The mixture A₄B₂C₂ in a one-dimensional trap, with contact forces

Four bosons A of mass 1, two bosons B of mass 1 and two bosons C of mass 6 move in ℝ, each with p²/2m + ½mx² (ħ = ω = 1). A pair at distance r has V = 0 for AA, V = −0.3δ(r) for AB, V = 0.1δ(r) for AC, V = 0 for BB, V = −0.2δ(r) for BC and V = −0.1δ(r) for CC. E is the ground-state energy.

Bounds, including those on the pairs' levels, are rounded outwards (lower ones down, upper ones up). The gap and percentages come from the printed numbers.

The total mass is 4 + 2 + 12 = 18. Post's identity makes H − 1/2 a sum of pair terms ½wp² + ½kr² + V, with k = mm′/18 and w = (m + m′)²/(18mm′). For gδ(r) the lowest level is η√(wk), where 2Γ(¾ − η/2)/Γ(¼ − η/2) = −γ and γ = g/(w³k)^¼.
pair | number | k | w | √(wk) | γ | η | level ≥
AA | 6 | 1/18 | 2/9 | 0.1111 | 0 | 0.5000 | 0.0555
AB | 8 | 1/18 | 2/9 | 0.1111 | −1.90919 | −1.7600 | −0.1956
AC | 8 | 1/3 | 49/108 | 0.388889 | 0.238068 | 0.622543 | 0.2421
BB | 1 | 1/18 | 2/9 | 0.1111 | 0 | 0.5000 | 0.0555
BC | 4 | 1/3 | 49/108 | 0.3889 | −0.4761 | 0.1752 | 0.0681
CC | 1 | 2 | 2/9 | 0.6667 | −0.2598 | 0.3375 | 0.2250
So E ≥ 0.5 + 6 × 0.0555 − 8 × 0.1956 + 8 × 0.2421 + 0.0555 + 4 × 0.0681 + 0.2250 = 1.7579.

The internal kinetic energy of A₄, B₂ and C₂ can be reshared, since any normalized mix of pᵢ − P/N, pⱼ − P′/N′ and two species' relative momentum is conjugate to r, with P and P′ their total momenta. A share s from N bosons of total mass M gives like pairs w = 4s/M, and n unlike pairs √w = Σ√(s(N − 1)²/Mn) + √((M + M′)²/18MM′n). A gives 0.138 (was 2/9) to AA, 0.529 (was 1/9) to AB and 0.333 (was 2/3) to AC; B gives 0.492 (was 2/9) to AB, 0.032 (was 1/9) to BB and 0.476 (was 2/3) to BC; C gives 0.125 (was 2/9) to AC, 0.192 (was 1/9) to BC and 0.683 (was 2/3) to CC (0.098 s to optimize).
pair | w, rounded down | √(wk) | γ | η | level ≥
AA | 0.138 × 1 ≥ 0.13800 | 0.08756 | 0 | 0.5000 | 0.0437
AB | [√(0.529 × 9/32) + √(0.492 × 1/16) + √(1/32)]² ≥ 0.54443 | 0.1739 | −0.9750 | −0.3132 | −0.0545
AC | [√(0.333 × 9/32) + √(0.125 × 1/96) + √(1/27)]² ≥ 0.28576 | 0.3086 | 0.3367 | 0.6670 | 0.2058
BB | 0.032 × 2 ≥ 0.064000 | 0.05963 | 0 | 0.5000 | 0.0298
BC | [√(0.476 × 1/8) + √(0.192 × 1/48) + √(49/432)]² ≥ 0.41468 | 0.3718 | −0.5094 | 0.1478 | 0.0549
CC | 0.683 × 1/3 ≥ 0.22766 | 0.6748 | −0.25514 | 0.3407 | 0.2299
Now E ≥ 0.5 + 6 × 0.0437 − 8 × 0.0545 + 8 × 0.2058 + 0.0298 + 4 × 0.0549 + 0.2299 = 2.4519.

From above take exp(−½Σar²), with a = 0.06 for AA, 0.13 for AB, 0.29 for AC, 0.064 for BB, 0.45 for BC and 2.3 for CC. A pair has ⟨r²⟩ = (1/2)R and ⟨δ⟩ = 1/√(πR), where R is its resistance in a network of conductances a. Modes within A have stiffness 4 × 0.06 + 2 × 0.13 + 2 × 0.29 = 1.08, within B have stiffness 4 × 0.13 + 2 × 0.064 + 2 × 0.45 = 1.548 and within C have stiffness 4 × 0.29 + 2 × 0.45 + 2 × 2.3 = 6.66. Energies are rounded up.
pair | R | (1/4)a(1/m + 1/m′) | (1/4)kR | ⟨V⟩ | all such pairs
AA | 2/1.08 ≈ 1.852 | 0.0300 | 0.0258 | 0 | 0.3348
AB | (3/4)/1.08 + (1/2)/1.548 + 1/2.0536 ≈ 1.5044 | 0.0650 | 0.0209 | −0.1379 | −0.4160
AC | (3/4)/1.08 + (1/2)/6.66 + 1/2.979 ≈ 1.105 | 0.0846 | 0.0921 | 0.0537 | 1.8432
BB | 2/1.548 ≈ 1.292 | 0.0320 | 0.0180 | 0 | 0.0500
BC | (1/2)/1.548 + (1/2)/6.66 + 1/2.518 ≈ 0.7952 | 0.1313 | 0.0663 | −0.1265 | 0.2844
CC | 2/6.66 ≈ 0.3003 | 0.1917 | 0.1502 | −0.1029 | 0.2390
With the centre of mass, E ≤ 2.8354.

So 2.4519 ≤ E ≤ 2.8354. The gap 0.3835 is 18% of the trial state's Σ|⟨V⟩| = 2.14, and resharing closed 64% of Post's. Gaussians of the unrounded widths overshoot the reshared levels by totals of 0.0044 for AA, 0.2238 for AB, 0.0371 for AC, 0.0006 for BB, 0.0611 for BC and 0.0069 for CC, leaving 0.0496 for the trial state's extra kinetic energy and rounding. Attraction wins, as E is below the free 4.

Changing only AB gives:
V for AB | A's share to AB | Post | reshared | upper
0.3δ(r) | 0.182 | 4.274 | 4.294 | 4.796
−0.15δ(r) | 0.324 | 3.065 | 3.185 | 3.367
−0.6δ(r) | 0.804 | −3.143 | 0.662 | 1.656